An expectation value from energy bounds for a cosine potential between two walls

(a) A particle on 0 < θ < π, with ψ = 0 at both ends, has H = −d²/dθ² + V with V = 6 cos 2θ + cos 3θ (ħ²/2m = 1). E₀ is its lowest energy. Enclose ⟨cos²θ⟩₀, the average in the eigenstate of energy E₀.
(b) As in (a), with V = 10 cos 2θ + cos 3θ.

Bounds are rounded outwards (lower ones down, upper ones up). Gaps and percentages come from the rounded numbers as printed.

(a) Writing ψ = f(θ) sin θ turns H into −∇² + V on f, where ∇²f = f″ + 2f′ cot θ, with weight sin²θ, and V gains the constant 1. With c = cos θ ∈ [−1, 1] and the constant 1 included, V = 4c³ + 12c² − 3c − 5.

If H + λO ≥ e, then E₀ + λ⟨O⟩₀ ≥ e. With an upper bound on E₀, each sign of λ bounds ⟨O⟩₀ from one side. Here O = c². Take f = 1 + c/5 − 4c²/5, so that f′ = (8c/5 − 1/5) sin θ. Averaging over the normalized measure, ⟨cⁿ⁺²⟩/⟨cⁿ⟩ = (n + 1)/(n + 4) and odd moments vanish, so ⟨c²⟩ = 1/4, ⟨c⁴⟩ = 1/8 and ⟨c⁶⟩ = 5/64. Then
  norm = ⟨16c⁴/25 − 8c³/25 − 39c²/25 + 2c/5 + 1⟩ = 2/25 − 39/100 + 1 = 69/100
  kinetic = ⟨−64c⁴/25 + 16c³/25 + 63c²/25 − 16c/25 + 1/25⟩ = −8/25 + 63/100 + 1/25 = 7/20
  potential = ⟨64c⁷/25 + 32c⁶/5 − 12c⁵ − 484c⁴/25 + 377c³/25 + 93c²/5 − 5c − 5⟩ = 1/2 − 121/50 + 93/20 − 5 = −227/100
and E₀ ≤ (7/20 − 227/100)/(69/100) = −64/23 < −2.782.

For real W(θ), integrating ‖f′ + Wf‖² by parts gives H = A†A + U, with A = d/dθ + W and U = V + div W − W², where div W = W′ + 2W cot θ. As A†A ≥ 0, H ≥ inf U, and a number lies under U if the difference can be written with no negative term.

With λ = 16, V becomes 4c³ + 28c² − 3c − 5. For W = (1/4 − 4c) sin θ,
  div W = −16c² + 3c/4 + 4 and W² = −16c⁴ + 2c³ + 255c²/16 − 2c + 1/16
  U = 16c⁴ + 2c³ − 63c²/16 − c/4 − 17/16
  U + 21/16 = 16c⁴ + 2c³ − 63c²/16 − c/4 + 1/4 = 16(c² + c/16 − 1/8)² ≥ 0
so H + 16O ≥ −21/16 > −1.313. Hence ⟨O⟩₀ ≥ (−21/16 + 64/23)/16 = 541/5888 > 0.091.

With λ = −7, V becomes 4c³ + 5c² − 3c − 5. For W = (1/5 − c) sin θ,
  div W = −4c² + 3c/5 + 1 and W² = −c⁴ + 2c³/5 + 24c²/25 − 2c/5 + 1/25
  U = c⁴ + 18c³/5 + c²/25 − 2c − 101/25
  U + 23/5 = c⁴ + 18c³/5 + c²/25 − 2c + 14/25 = (c + 1)[(c − 2/5)²(c + 17/5) + 2/125] ≥ 0
so H − 7O ≥ −23/5 = −4.6. Hence ⟨O⟩₀ ≤ (−23/5 + 64/23)/(−7) = 209/805 < 0.260.

So 0.091 ≤ ⟨cos²θ⟩₀ ≤ 0.260, a gap of 98% of the observable's standard deviation (0.173). Numerically (uncertified) ⟨cos²θ⟩₀ ≈ 0.1424. On the same scale the lower bound misses it by 30%, and the upper by 68%.

(b) With c = cos θ ∈ [−1, 1] and the constant 1 included, V = 4c³ + 20c² − 3c − 9.

Take f = 1 − c², so that f′ = 2c sin θ. Averaging over the normalized measure, ⟨cⁿ⁺²⟩/⟨cⁿ⟩ = (n + 1)/(n + 4) and odd moments vanish, so ⟨c²⟩ = 1/4, ⟨c⁴⟩ = 1/8 and ⟨c⁶⟩ = 5/64. Then
  norm = ⟨c⁴ − 2c² + 1⟩ = 1/8 − 1/2 + 1 = 5/8
  kinetic = ⟨−4c⁴ + 4c²⟩ = −1/2 + 1 = 1/2
  potential = ⟨4c⁷ + 20c⁶ − 11c⁵ − 49c⁴ + 10c³ + 38c² − 3c − 9⟩ = 25/16 − 49/8 + 19/2 − 9 = −65/16
and E₀ ≤ (1/2 − 65/16)/(5/8) = −57/10 = −5.7.

With λ = 24, V becomes 4c³ + 44c² − 3c − 9. For W = (1/5 − 26c/5) sin θ,
  div W = −104c²/5 + 3c/5 + 26/5 and W² = −676c⁴/25 + 52c³/25 + 27c² − 52c/25 + 1/25
  U = 676c⁴/25 + 48c³/25 − 19c²/5 − 8c/25 − 96/25
  U + 65/16 = (676/25)(c² + 6c/169 − 3/40)² + (11/100)(c − 4/5)² + 9457c²/84500 ≥ 0
so H + 24O ≥ −65/16 > −4.063. Hence ⟨O⟩₀ ≥ (−65/16 + 5.7)/24 = 131/1920 > 0.068.

With λ = −11, V becomes 4c³ + 9c² − 3c − 9. For W = (−2c²/5 − 7c/4 + 7/20) sin θ,
  div W = −2c³ − 7c² + 37c/20 + 7/4 and W² = −4c⁶/25 − 7c⁵/5 − 1049c⁴/400 + 21c³/8 + 133c²/50 − 49c/40 + 49/400
  U = 4c⁶/25 + 7c⁵/5 + 1049c⁴/400 − 5c³/8 − 33c²/50 + 3c/40 − 2949/400
  U + 223/30 = (c + 1/3)²[(c − 1/3)²[(c + 1)(4c/25 + 31/25) + 301/720] + (c − 353/720)² + 4511/518400] + (c/1620 + 37/2916) ≥ 0
so H − 11O ≥ −223/30 > −7.434. Hence ⟨O⟩₀ ≤ (−223/30 + 5.7)/(−11) = 26/165 < 0.158.

So 0.068 ≤ ⟨cos²θ⟩₀ ≤ 0.158, a gap of 63% of the observable's standard deviation (0.143). Numerically (uncertified) ⟨cos²θ⟩₀ ≈ 0.1127. On the same scale the lower bound misses it by 31%, and the upper by 32%.